Exactly solvable pieces for the spin-1 Heisenberg model on the stacked ruby lattice, J = (1/3, 1, 1/4)

Spins 1 sit on the infinite stacked ruby lattice (identical layers directly above each other). Its 3D cell has six sites (A1 to A6), and A4(0,1,0) is A4 shifted by (0,1,0) cells. Each cell's 18 bonds form three symmetry classes:
class 1, J₁ = 1/3: A1–A3, A1–A6, A2–A4, A2–A5, A3–A6, A4–A5 (in a layer, making triangles)
class 2, J₂ = 1: A1–A2, A1–A4(0,1,0), A2–A3(−1,0,0), A3–A5(0,1,0), A4–A6(−1,0,0), A5–A6 (in a layer, making hexagons)
class 3, J₃ = 1/4: A1–A1(0,0,1), A2–A2(0,0,1), A3–A3(0,0,1), A4–A4(0,0,1), A5–A5(0,0,1), A6–A6(0,0,1) (between layers, making chains)
H = Σ J Sᵢ·Sⱼ counts each bond once, with ħ = 1. Bound the ground-state energy per site, e.

Decimal bounds are rounded outwards (lower ones down, upper ones up). Gaps and percentages come from the printed numbers.

Let cₖ be the mean of ⟨S·S⟩ over class k. The classes have 1, 1 and 1 bonds per site, so e = (1/3)c₁ + c₂ + (1/4)c₃. An operator inequality on a small piece, averaged over its symmetry copies, constrains c₁, c₂ and c₃ in any state. Minimizing e under such constraints gives a lower bound. A piece's sites are numbered as listed, and a sum of spins shares its letter with its quantum number.

Single bonds allow −2 ≤ c₁, c₂, c₃ ≤ 1, so e ≥ −19/6, with the optimum c = (−2, −2, −2).

Stars.
(a) On the three-arm star {A1, A2, A3, A4(0,1,0)}, K = S₂+S₃+S₄ and T = S₁+K give S₁·K = (1/2)T(T+1) − (1/2)K(K+1) − 1, with minimum −4 at (K, T) = (3, 2) (next −3 at (2, 1), then −2 at (1, 0)). Its bonds 1–3 (class 1) and 1–2, 1–4 (class 2) give c₁ + 2c₂ ≥ −4, which the last optimum's −6 violates.
(b) The three-arm star {A1, A2, A1(0,0,1), A4(0,1,0)} has the levels of (a). Its bonds 1–2, 1–4 (class 2) and 1–3 (class 3) give 2c₂ + c₃ ≥ −4, which the last optimum's −6 violates.
(c) On the four-arm star {A1, A2, A3, A6, A4(0,1,0)}, K = S₂+S₃+S₄+S₅ and T = S₁+K give S₁·K = (1/2)T(T+1) − (1/2)K(K+1) − 1, with minimum −5 at (K, T) = (4, 3) (next −4 at (3, 2), then −3 at (2, 1)). Its bonds 1–3, 1–4 (class 1) and 1–2, 1–5 (class 2) give 2c₁ + 2c₂ ≥ −5, which the last optimum's −8 violates.
By (a), (b) and (c), e = (1/6)(c₁ + 2c₂) + (1/4)(2c₂ + c₃) + (1/12)(2c₁ + 2c₂) ≥ −2/3 − 1 − 5/12 = −25/12, now at c = (−1, −3/2, −1).

Simplices gain nothing, as c = (−1, −3/2, −1) still satisfies the one inequality kept for these pieces: 3c₁ ≥ −3, from equal weights on the triangle {A1, A3, A6}.

Complete multipartite pieces gain nothing, as c = (−1, −3/2, −1) still satisfies all 3 inequalities kept for these pieces, which aren't listed here.

Pieces with weighted inner bonds.
(d) On the 5-site piece {A1, A2, A4(0,1,0), A3, A6}, K = S₄+S₅, L = S₂+S₃+K and T = S₁+L give 2S₁·L + S₄·S₅ = T(T+1) − L(L+1) + (1/2)K(K+1) − 4, with minimum −9 at (K, L, T) = (1, 3, 2) and (2, 4, 3) (next −8 at (0, 2, 1)). Its bonds 1–4, 1–5, 4–5 (class 1) and 1–2, 1–3 (class 2), counted with their weights, give 5c₁ + 4c₂ ≥ −9, which the last optimum's −11 violates.
The new optimum also rests on a piece of an earlier kind.
(e) On the two-arm star {A1, A2, A4(0,1,0)}, K = S₂+S₃ and T = S₁+K give S₁·K = (1/2)T(T+1) − (1/2)K(K+1) − 1, with minimum −3 at (K, T) = (2, 1) (next −2 at (1, 0), then −1 at (1, 1) and (2, 2)). Its two bonds of class 2 give 2c₂ ≥ −3, which the last optimum's −3 just meets.
By (e), (b) and (d), e = (7/60)(2c₂) + (1/4)(2c₂ + c₃) + (1/15)(5c₁ + 4c₂) ≥ −7/20 − 1 − 3/5 = −39/20, now at c = (−3/5, −3/2, −1).

Trial states give upper bounds.
Point the spins in a plane, with A1 at 0°, A2 at 180°, A3 at 120°, A4 at 300°, A5 at 60°, A6 at 240°, and turn them by 120°, 240° and 180° per cell along the three axes. Then c₁ = cos 120°, c₂ = cos 180° and c₃ = cos 180°, so e ≤ −17/12 < −1.4166.
Put A2 and A6 down and A1, A3, A4 and A5 up, reversing with each step along the second or third axis. Then 4 of 6, 6 of 6 and 6 of 6 bonds are antiparallel, so c = (−1/3, −1, −1) and e ≤ −49/36 < −1.3611.
On each antiparallel bond of class 2, with i up and j down, now apply exp(−2iθ SˣᵢSʸⱼ), and write s = sin θ, u = cos θ. These gates commute, and a partner of spin S shortens a site's mean spin by u^(2S). Summing 2S over a site's partners gives m = 4. With g = uᵐ⁻¹, a gated bond's ⟨S·S⟩ is multiplied by gᵢgⱼ + s(gᵢ + gⱼ), and any other's by u^(2S) for each partner that its ends don't share:
  c₁ = −(1/3)u⁸
  c₂ = −u⁶ − 2su³
  c₃ = −u⁸
At s = 0.2, c ≈ (−0.2831, −1.2610, −0.8493) and e ≤ −1.5676.

Each row keeps the pieces above it, except in the last column. Gaps run from the exact fractions above to the −1.5676 of the gated state, relative to its magnitude.
pieces added | inequalities kept for these pieces (the strongest for each left side) | e ≥ | gap | e ≥ from these and single bonds
single bonds | 6 | −3.1667 | 102% | −3.1667
stars | 16 | −2.0834 | 33% | −2.0834
simplices | 1 | −2.0834 | 33% | −2.8334
complete multipartite pieces | 3 | −2.0834 | 33% | −2.5834
pieces with weighted inner bonds | 26 | −1.9500 | 24% | −2.3167
The last column also rests on:
  2c₁ + 2c₂ ≥ −6, from equal weights on the square {A1, A5, A2, A6} (opposite corners first)
  2c₂ + 2c₃ ≥ −6, from equal weights on the square {A1, A2(0,0,1), A2, A1(0,0,1)} (opposite corners first)
  5c₁ + 4c₂ + 4c₃ ≥ −13, from weights 2 (1–2, 1–3, 1–4, 1–5, 1–6, 1–7) and 1 (6–7) on the 7-site piece {A1, A2, A1(0,0,1), A1(0,0,−1), A4(0,1,0), A3, A6}
  for simplices, e = c₂ + (1/4)c₃ + (1/9)(3c₁) ≥ −2 − 1/2 − 1/3 = −17/6
  for complete multipartite pieces, e = (5/12)c₂ + (1/6)(2c₁ + 2c₂) + (1/8)(2c₂ + 2c₃) ≥ −5/6 − 1 − 3/4 = −31/12
  for pieces with weighted inner bonds, e = (11/15)c₂ + (1/240)(5c₁ + 4c₂) + (1/16)(5c₁ + 4c₂ + 4c₃) ≥ −22/15 − 3/80 − 13/16 = −139/60
Of the inequalities kept in all rows together, 37 aren't printed above, as no bound in the table needs them.

So −1.9500 ≤ e ≤ −1.5676. The gated state leaves slack 0.4780 in (e), 0.6287 in (b) and 2.5405 in (d). Multiplied by 7/60, 1/4 and 1/15, that is 15%, 41% and 44% of the gap of 0.3824. With e ≤ −1.5676, single bonds and the lettered inequalities force −1.290 ≤ c₁ ≤ 0.548; −1.500 ≤ c₂ ≤ −0.637; c₃ ≤ 0.530.

Varying J₃ alone also uses:
  c₂ + 2c₃ ≥ −4, from equal weights on the three-arm star {A1, A2, A1(0,0,1), A1(0,0,−1)}
  2c₂ + 2c₃ ≥ −5, from equal weights on the four-arm star {A1, A2, A1(0,0,1), A1(0,0,−1), A4(0,1,0)}
  5c₁ + 4c₃ ≥ −9, from weights 2 (1–2, 1–3, 1–4, 1–5) and 1 (4–5) on the 5-site piece {A1, A1(0,0,1), A1(0,0,−1), A3, A6}
  5c₁ + 4c₂ + 4c₃ ≥ −13, as above
The bound is then a broken line:
J₃ | optimal c | e ≥
0 to 1 | (−3/5, −3/2, −1) | −17/10 − J₃
1 to 2 | (−3/5, −1, −3/2) | −6/5 − (3/2)J₃